Ising model on the stuffed kagome lattice: how to share the energy among clusters

The infinite stuffed kagome lattice consists of the integer points (x, y), of type A where x and y are both even and B elsewhere, with metric R² = x² + xy + y². Each site has a spin σ = ±1, and H = Σ J σᵢσⱼ − Σ h σᵢ, counting each pair once, with couplings labelled by symmetry class.

class | R² | example | pairs per site
1 | 1 | (0,0) to (1,0), A–B | 3/2
1′ | 1 | (1,0) to (0,1), B–B | 3/2
2 | 3 | (0,0) to (1,1), A–B | 3/2
2′ | 3 | (−1,0) to (0,1), B–B | 3/2

Bound the ground-state energy per site, E₀, for (J₁, J₁′, J₂, J₂′, h) = (4, 3, −1, −1, 8), (8, 3, −1, 3, 29) and (6, 2, −4, 5, 6).

With spatial averages M = ⟨σ⟩ and C = ⟨σᵢσⱼ⟩, the energy per site is E = (3/2)J₁C₁ + (3/2)J₁′C₁′ + (3/2)J₂C₂ + (3/2)J₂′C₂′ − (1/4)hM_A − (3/4)hM_B. If a cluster's energy ε averages to E over its symmetry images, then E₀ ≥ min ε. Equal shares divide each coefficient by the number of such terms in the cluster. Optimized shares, from a linear program, move weight between terms that are congruent under the lattice's symmetries. Consistent marginals also allow differences of congruent products that are not in H, which average to zero too. Every bound is checked exactly on all states. The clusters need not be nested, and a site's letter also stands for its value.

sites | cluster | terms in M_A, M_B, C₁, C₁′, C₂, C₂′ | states up to symmetry
4 | a (2,−1), b (0,0), c (1,0), d (1,1) | 1, 3, 1, 2, 2, 1 | 12
6 | a (1,0), b (2,0), c (0,1), d (2,1), e (0,2), f (1,2) | 2, 4, 4, 2, 4, 2 | 24
7 | a (1,0), b (2,0), c (0,1), d (1,1), e (2,1), f (0,2), g (1,2) | 2, 5, 6, 6, 4, 2 | 48
9 | a (1,−1), b (2,−1), c (−1,0), d (0,0), e (1,0), f (2,0), g (3,0), k (0,1), l (1,1) | 2, 7, 8, 6, 4, 6 | 176
13 | a (1,−2), b (−1,−1), c (0,−1), d (1,−1), e (2,−1), f (−1,0), g (0,0), k (1,0), l (−2,1), m (−1,1), o (0,1), p (1,1), r (−1,2) | 1, 12, 6, 18, 6, 12 | 828

The 6-site cluster can be checked by hand. The table below lists its states up to symmetry, with their sums of the terms in M_A, M_B, C₁, C₁′, C₂, C₂′, and their energies.
For (4, 3, −1, −1, 8), equal shares for (M_A, M_B, C₁, C₁′, C₂, C₂′) are (−1, −3/2, 3/2, 9/4, −3/8, −3/4), which gives ε₁ ≥ −27/2.
For (8, 3, −1, 3, 29), equal shares are (−29/8, −87/16, 3, 9/4, −3/8, 9/4), which gives ε₂ ≥ −141/8.
For (6, 2, −4, 5, 6), equal shares are (−3/4, −9/8, 9/4, 3/2, −3/2, 15/4), which gives ε₃ ≥ −12.

abcdef | sums of its terms | 8ε₁ | 16ε₂ | 8ε₃
++++++ | 2, 4, 4, 2, 4, 2 | −4 | −152 | 60
+++++− | 2, 2, 2, 0, 2, 0 | −22 | −206 | −18
++++−+ | 0, 4, 0, 2, 0, 2 | −24 | −204 | 48
++++−− | 0, 2, 2, 0, −2, 0 | 6 | −66 | 42
+++−+− | 2, 0, 0, 2, 0, −2 | 32 | −116 | −48
+++−−+ | 0, 2, −2, 0, 2, 0 | −54 | −282 | −78
+++−−− | 0, 0, 0, 2, 0, −2 | 48 | 0 | −36
++−++− | 2, 0, 0, −2, 0, 2 | −64 | −116 | 24
++−+−− | 0, 0, 4, −2, −4, 2 | 12 | 216 | 156
++−−++ | 2, 0, 0, −2, 0, −2 | −40 | −260 | −96
++−−+− | 2, −2, −2, 0, −2, 0 | −10 | −26 | −6
++−−−+ | 0, 0, 0, −2, 0, −2 | −24 | −144 | −84
++−−−− | 0, −2, 2, 0, −2, 0 | 54 | 282 | 78
+−++−+ | −2, 4, −4, 2, −4, 2 | −44 | −256 | 36
+−++−− | −2, 2, −2, 0, −2, 0 | −26 | −142 | −18
+−+−−− | −2, 0, 0, 2, 0, −2 | 64 | 116 | −24
+−−++− | 0, 0, −4, −2, 4, 2 | −108 | −216 | −84
+−−+−− | −2, 0, 0, −2, 0, 2 | −32 | 116 | 48
+−−−+− | 0, −2, −2, 0, 2, 0 | −6 | 66 | −42
+−−−−+ | −2, 0, 0, −2, 0, −2 | −8 | −28 | −72
+−−−−− | −2, −2, 2, 0, 2, 0 | 58 | 374 | 42
−+−−+− | 2, −4, −4, 2, −4, 2 | 20 | 208 | 84
−+−−−− | 0, −4, 0, 2, 0, 2 | 72 | 492 | 120
−−−−−− | −2, −4, 4, 2, 4, 2 | 124 | 776 | 156

For (4, 3, −1, −1, 8), take σ = −1 only where x − y ≡ 0 mod 3 (12-site √3×√3 cell). Its moments (M_A, M_B, C₁, C₁′, C₂, C₂′) are (1/3, 1/3, −1/3, −1/3, 1, 1), so E₀ ≤ −55/6. The table gives a lowest state of each cluster under equal shares, and its lower bounds. Gaps, in brackets, are relative to the ordering energy (a uniformly random configuration’s energy minus this one’s), 55/6. Consistent marginals gain nothing over optimized shares on these clusters. An entry “same” repeats the bound to its left.

sites | lowest state | equal | optimized
4 | ++−+ | −35/2 (91%) | −27/2 (47%)
6 | +−−++− | −27/2 (47%) | same
7 | +−−+++− | −97/10 (5.8%) | −55/6
9 | +−+−++−+− | −69/7 (7.5%) | −55/6
13 | ++−−+−+−+−−++ | −25/2 (36%) | −55/6

So E₀ = −55/6. On 4 sites equal shares pick ++−+, which, averaged over the cluster's symmetries, gives ⟨c⟩ = −1 but ⟨a⟩ = 1, although these are congruent.

For (8, 3, −1, 3, 29), take σ = −1 on type A and σ = +1 on type B. Its moments are (−1, 1, −1, 1, −1, 1), so E₀ ≤ −16. Gaps, in brackets, are relative to the ordering energy, 16. Consistent marginals gain nothing over optimized shares on these clusters.

sites | lowest state | equal | optimized
4 | ++−+ | −28 (75%) | −61/3 (27%)
6 | +++−−+ | −141/8 (10%) | same
7 | ++++−−+ | −163/10 (1.9%) | −16
9 | +−+−++++− | −471/28 (5.1%) | −16
13 | +++−+−+−+−+++ | −20 (25%) | −16

So E₀ = −16.

For (6, 2, −4, 5, 6), take σ = −1 only at (0,0), (0,1), (1,2), (0,3), with periods (2,0), (−2,4) (8-site cell). Its moments are (0, 0, −1/3, −1/3, 1/3, −1/3), so E₀ ≤ −17/2. Gaps, in brackets, are relative to the ordering energy, 17/2. Consistent marginals gain nothing over optimized shares on these clusters.

sites | lowest state | equal | optimized
4 | ++−− | −33/2 (94%) | same
6 | ++−−++ | −12 (41%) | same
7 | ++−−−++ | −121/10 (42%) | −9 (5.9%)
9 | +−−−++++− | −347/28 (46%) | −17/2
13 | +++−+−+−+−+++ | −21/2 (24%) | −17/2

So E₀ = −17/2. On 7 sites equal shares pick ++−−−++, which gives ⟨bd⟩ = −1 but ⟨ab⟩ = 0.

The linear programs for the two largest clusters took 0.07 s on 9 sites and 0.2 s on 13 sites.